Driven two-mode Jaynes–Cummings model with a Stark term and a cross-Kerr term: which of two sectors lies lower

A doublet (σz = ±1, σ₊ = σ₋† = |↑⟩⟨↓|) couples to untruncated oscillators a and b. In units of a's quantum,
H = a†a + b†b + 2.5σz + 0.1σz a†a + 0.25a†a b†b + 0.25(abσ₊ + a†b†σ₋) + (σ₊ + σ₋).
E₁ is the lowest energy among the states that H connects to |0,0,↓⟩ (no quanta in a, none in b), and E₂ the same for |1,0,↓⟩. Enclose E₂ − E₁.

Bounds are rounded outwards (lower ones down, upper ones up), and pivots are rounded down. Gaps come from the printed numbers.

First sector. abσ₊ annihilates |0,0,↓⟩, and σ₊ and a†b†σ₋ alternately generate |0,0,↓⟩, |0,0,↑⟩, |1,1,↓⟩, |1,1,↑⟩, |2,2,↓⟩, …. In this chain d(n) = ⟨n|H|n⟩ and β(n) = ⟨n−1|H|n⟩², counting sites from 0.
|j,j,↓⟩: d(2j) = j + j − 2.5 − 0.1j + 0.25j² = 0.25j² + 1.9j − 2.5, β(2j) = 0.0625j².
|j,j,↑⟩: d(2j+1) = j + j + 2.5 + 0.1j + 0.25j² = 0.25j² + 2.1j + 2.5, β(2j+1) = 1.
Thus d = −2.5, 2.5, −0.35, 4.85, 2.3, 7.7, 5.45, 11.05, … and β = 0, 1, 0.0625, 1, 0.25, 1, 0.5625, 1, ….

Second sector. abσ₊ annihilates |1,0,↓⟩, and σ₊ and a†b†σ₋ alternately generate |1,0,↓⟩, |1,0,↑⟩, |2,1,↓⟩, |2,1,↑⟩, |3,2,↓⟩, ….
|j+1,j,↓⟩: d(2j) = (j+1) + j − 2.5 − 0.1(j+1) + 0.25j(j+1) = 0.25j² + 2.15j − 1.6, β(2j) = 0.0625j(j+1).
|j+1,j,↑⟩: d(2j+1) = (j+1) + j + 2.5 + 0.1(j+1) + 0.25j(j+1) = 0.25j² + 2.35j + 3.6, β(2j+1) = 1.
Thus d = −1.6, 3.6, 0.8, 6.2, 3.7, 9.3, 7.1, 12.9, … and β = 0, 1, 0.125, 1, 0.375, 1, 0.75, 1, ….

In the first sector, ψ = (10, −2) has Σψ² = 104 and Σdψ² = −250 + 10 = −240, and the links subtract 2(20√1) ≥ 40, so ⟨H⟩ ≤ (−240 − 40)/104 ≤ −2.692. For any weight q > 0, a link can lower the energy by at most qψ(n)² + (β/q)ψ(n−1)², by a completed square. So H ≥ diag R, with R(n) = d(n) − q(n) − β(n+1)/q(n+1) and q(0) = 0. In the second sector, q(2j) = j+1 and q(2j+1) = 6.25 give, for n ≥ 1,
R(2j) = 0.25j² + 2.15j − 1.6 − (j+1) − 0.16 = 0.25j² + 1.15j − 2.76,
R(2j+1) = 0.25j² + 2.35j + 3.6 − 6.25 − 0.0625(j+1) = 0.25j² + 2.2875j − 2.7125.
Beyond site 3, R(n) ≥ R(4) = 0.54 ≥ x = −1.789, so there the pivots of H − x, eliminated inwards by p(n) = d(n) − x − β(n+1)/p(n+1), are at least q(n). From q(4) = 3, rounding down:
p(3): 7.989 − 0.375/3 → 7.864
p(2): 2.589 − 1/7.864 → 2.461
p(1): 5.389 − 0.125/2.461 → 5.338
p(0): 0.189 − 1/5.338 → 0.001
All are positive, so E₂ ≥ −1.789 > −2.692 ≥ E₁.

Conversely, for E₂, ψ = (50, −9, 1) has Σψ² = 2582 and Σdψ² = −4000 + 291.6 + 0.8 = −3707.6, and the links subtract 2(450√1 + 9√0.125) ≥ 906.3, so ⟨H⟩ ≤ (−3707.6 − 906.3)/2582 ≤ −1.786. For E₁, q(2j) = 2j and q(2j+1) = 6.25 give
R(2j) = 0.25j² + 1.9j − 2.5 − 2j − 0.16 = 0.25j² − 0.1j − 2.66,
R(2j+1) = 0.25j² + 2.1j + 2.5 − 6.25 − 0.03125(j+1) = 0.25j² + 2.06875j − 3.78125.
Beyond site 3, R(n) ≥ R(4) = −1.86 ≥ x = −2.695, and from q(4) = 4:
p(3): 7.545 − 0.25/4 → 7.482
p(2): 2.345 − 1/7.482 → 2.211
p(1): 5.195 − 0.0625/2.211 → 5.166
p(0): 0.195 − 1/5.166 → 0.001
Hence 0.903 ≤ E₂ − E₁ ≤ −1.786 + 2.695 = 0.909.

With more digits, and the two gaps' sum relative to the splitting of about 0.906:
last site kept | E₁ | E₂ | both gaps/splitting | decided | time
1 | [−2.6938, −2.6925] | [−1.7878, −1.7856] | 0.0039 | yes | 5 ms
2 | [−2.693612, −2.693540] | [−1.78741, −1.78730] | 2.0e-4 | yes | 6 ms
3 | [−2.69359895, −2.69359843] | [−1.7873861, −1.7873846] | 2.2e-6 | yes | 7 ms
So 0.9062123 ≤ E₂ − E₁ ≤ 0.9062144 from the last row, against 0.9 without the coupling. The last row's upper states have ⟨a†a⟩ ≈ 4.70e-4, ⟨b†b⟩ ≈ 4.70e-4 and ⟨σz⟩ ≈ −0.928, against ⟨a†a⟩ ≈ 1.00, ⟨b†b⟩ ≈ 7.10e-4 and ⟨σz⟩ ≈ −0.932 (uncertified).

With the couplings scaled by λ:
λ | E₂ − E₁
0.25 | [0.900, 0.901]
0.5 | [0.901, 0.902]
0.75 | [0.903, 0.904]
1 | [0.906, 0.907]
1.25 | [0.908, 0.909]
1.5 | [0.910, 0.911]
2 | [0.912, 0.913]